Barta and Temple with polynomials for a linear-plus-quadratic potential in a ball

(a) A particle in the unit ball, with ψ = 0 on the boundary, has H = −∇² + V with V = 4r + 8r² (ħ²/2m = 1). E₀ is its lowest energy. Enclose E₀.
(b) As in (a), with V = 12r + 8r².
(c) As in (a), with V = 30r + 8r².

Bounds are rounded outwards (lower ones down, upper ones up), the second level without V is rounded down, and energy variances are rounded up. Gaps and percentages come from the rounded numbers as printed.

(a) The ground state has no node, so work among radial states. Here ∇²ψ = ψ″ + 2ψ′/r, with weight r².

If ψ > 0 inside, Barta's inequality gives E₀ ≥ inf U, where U = Hψ/ψ.

For ψ = (1 − r)(1 − r/2) = 1 − 3r/2 + r²/2, Hψ = 3/r − 3 + 4r + 2r² − 10r³ + 4r⁴, and
  r(2 − r)(U − 95/8) = 6 − 95r/4 + 159r²/8 + 12r³ − 8r⁴ = (r − 1/2)²[(1 − r)(4 + 8r) + 37/2] + (27/8)(r − 1/3)² ≥ 0
so E₀ ≥ 95/8 = 11.875.

Without V the second level of this sector is 4π² > 39. As
  V = 4r + 8r² ≥ 0
H's second level is E₁ ≥ 39 = ρ. If E₁ ≥ ρ, then (H − E₀)(H − ρ) ≥ 0, so a state of mean energy η < ρ and variance σ² gives Temple's bounds η − σ²/(ρ − η) ≤ E₀ ≤ η.

For ψ = 1 − r/4 − 7r²/4 + r³, (H − 14)ψ = 1/(2r) − 7/2 − 9r/2 + 63r²/2 − 23r³ − 10r⁴ + 8r⁵. Averaging over the normalized measure, ⟨rⁿ⟩ = 3/(n + 3). Then
  ‖ψ‖² = ⟨1 − r/2 − 55r²/16 + 23r³/8 + 41r⁴/16 − 7r⁵/2 + r⁶⟩ = 1 − 3/8 − 33/16 + 23/16 + 123/112 − 21/16 + 1/3 = 5/42
  (ψ, (H − 14)ψ) = ⟨1/(2r) − 29/8 − 9r/2 + 157r²/4 − 53r³/2 − 511r⁴/8 + 329r⁵/4 − 15r⁶/2 − 24r⁷ + 8r⁸⟩ = 3/4 − 29/8 − 27/8 + 471/20 − 53/4 − 219/8 + 987/32 − 5/2 − 36/5 + 24/11 = 1/1760
  ‖(H − 14)ψ‖² = ⟨1/(4r²) − 7/(2r) + 31/4 + 63r − 893r²/4 − 265r³/2 + 5109r⁴/4 − 1415r⁵ − 173r⁶ + 964r⁷ − 268r⁸ − 160r⁹ + 64r¹⁰⟩ = 3/4 − 21/4 + 31/4 + 189/4 − 2679/20 − 265/4 + 15327/28 − 4245/8 − 173/3 + 1446/5 − 804/11 − 40 + 192/13 = 6715/24024
so η = 14 + (1/1760)/(5/42) = 61621/4400 and σ² = (6715/24024)/(5/42) − (21/4400)² < 2.35. Thus E₀ ≥ 61621/4400 − 2.35/(39 − 61621/4400) > 13.910.

So 13.910 ≤ E₀ ≤ 14.005, a gap of 0.95% of the kinetic energy (10.0). Numerically (uncertified) E₀ ≈ 13.9752. On the same scale the lower bounds 11.875 and 13.910 miss it by 21% and 0.65%, and the upper by 0.30%.

(b) For ψ = (1 − r)(1 − r/2) = 1 − 3r/2 + r²/2, Hψ = 3/r − 3 + 12r − 10r² − 6r³ + 4r⁴, and
  r(2 − r)(U − 46/3) = 6 − 92r/3 + 118r²/3 + 4r³ − 8r⁴ = (r − 1/3)²[(1 − r)(28/3 + 8r) + 239/36] + (841/36)(r − 37/87)² ≥ 0
so E₀ ≥ 46/3 > 15.333.

As
  V = 12r + 8r² ≥ 0
H's second level is E₁ ≥ 39 = ρ.

For ψ = 1 − r/2 − 3r²/2 + r³, (H − 18)ψ = 1/r − 9 + 9r + 29r² − 40r³ + 8r⁵. Averaging over the normalized measure, ⟨rⁿ⟩ = 3/(n + 3). Then
  ‖ψ‖² = ⟨1 − r − 11r²/4 + 7r³/2 + 5r⁴/4 − 3r⁵ + r⁶⟩ = 1 − 3/4 − 33/20 + 7/4 + 15/28 − 9/8 + 1/3 = 79/840
  (ψ, (H − 18)ψ) = ⟨1/r − 19/2 + 12r + 39r² − 77r³ − 29r⁴/2 + 97r⁵ − 44r⁶ − 12r⁷ + 8r⁸⟩ = 3/2 − 19/2 + 9 + 117/5 − 77/2 − 87/14 + 291/8 − 44/3 − 18/5 + 24/11 = −223/9240
  ‖(H − 18)ψ‖² = ⟨1/r² − 18/r + 99 − 104r − 521r² + 1242r³ + 137r⁴ − 2464r⁵ + 1744r⁶ + 464r⁷ − 640r⁸ + 64r¹⁰⟩ = 3 − 27 + 99 − 78 − 1563/5 + 621 + 411/7 − 924 + 1744/3 + 696/5 − 1920/11 + 192/13 = 13084/15015
so η = 18 + (−223/9240)/(79/840) = 15419/869 and σ² = (13084/15015)/(79/840) − (223/869)² < 9.2. Thus E₀ ≥ 15419/869 − 9.2/(39 − 15419/869) > 17.310.

So 17.310 ≤ E₀ ≤ 17.744, a gap of 4.2% of the kinetic energy (10.3). Numerically (uncertified) E₀ ≈ 17.7025. On the same scale the lower bounds 15.333 and 17.310 miss it by 23% and 3.8%, and the upper by 0.40%.

(c) For ψ = (1 − r)(1 − r/2) = 1 − 3r/2 + r²/2, Hψ = 3/r − 3 + 30r − 37r² + 3r³ + 4r⁴, and
  r(2 − r)(U − 85/4) = 6 − 85r/2 + 325r²/4 − 14r³ − 8r⁴ = (r − 1/4)²[(1 − r)(26 + 8r) + 59/4] + 32(r − 21/64)² + 1/128 ≥ 0
so E₀ ≥ 85/4 = 21.25.

As
  V = 30r + 8r² ≥ 0
H's second level is E₁ ≥ 39 = ρ.

For ψ = 1 − 3r/2 + r²/2, (H − 26)ψ = 3/r − 29 + 69r − 50r² + 3r³ + 4r⁴. Averaging over the normalized measure, ⟨rⁿ⟩ = 3/(n + 3). Then
  ‖ψ‖² = ⟨1 − 3r + 13r²/4 − 3r³/2 + r⁴/4⟩ = 1 − 9/4 + 39/20 − 3/4 + 3/28 = 2/35
  (ψ, (H − 26)ψ) = ⟨3/r − 67/2 + 114r − 168r² + 225r³/2 − 51r⁴/2 − 9r⁵/2 + 2r⁶⟩ = 9/2 − 67/2 + 171/2 − 504/5 + 225/4 − 153/14 − 27/16 + 2/3 = 1/1680
  ‖(H − 26)ψ‖² = ⟨9/r² − 174/r + 1255 − 4302r + 7679r² − 7050r³ + 2682r⁴ + 252r⁵ − 391r⁶ + 24r⁷ + 16r⁸⟩ = 27 − 261 + 1255 − 6453/2 + 23037/5 − 3525 + 8046/7 + 189/2 − 391/3 + 36/5 + 48/11 = 2378/1155
so η = 26 + (1/1680)/(2/35) = 2497/96 and σ² = (2378/1155)/(2/35) − (1/96)² < 36.1. Thus E₀ ≥ 2497/96 − 36.1/(39 − 2497/96) > 23.23.

So 23.23 ≤ E₀ ≤ 26.02, a gap of 25% of the kinetic energy (11.3). Numerically (uncertified) E₀ ≈ 25.616. On the same scale the lower bounds 21.25 and 23.23 miss it by 39% and 21%, and the upper by 3.6%.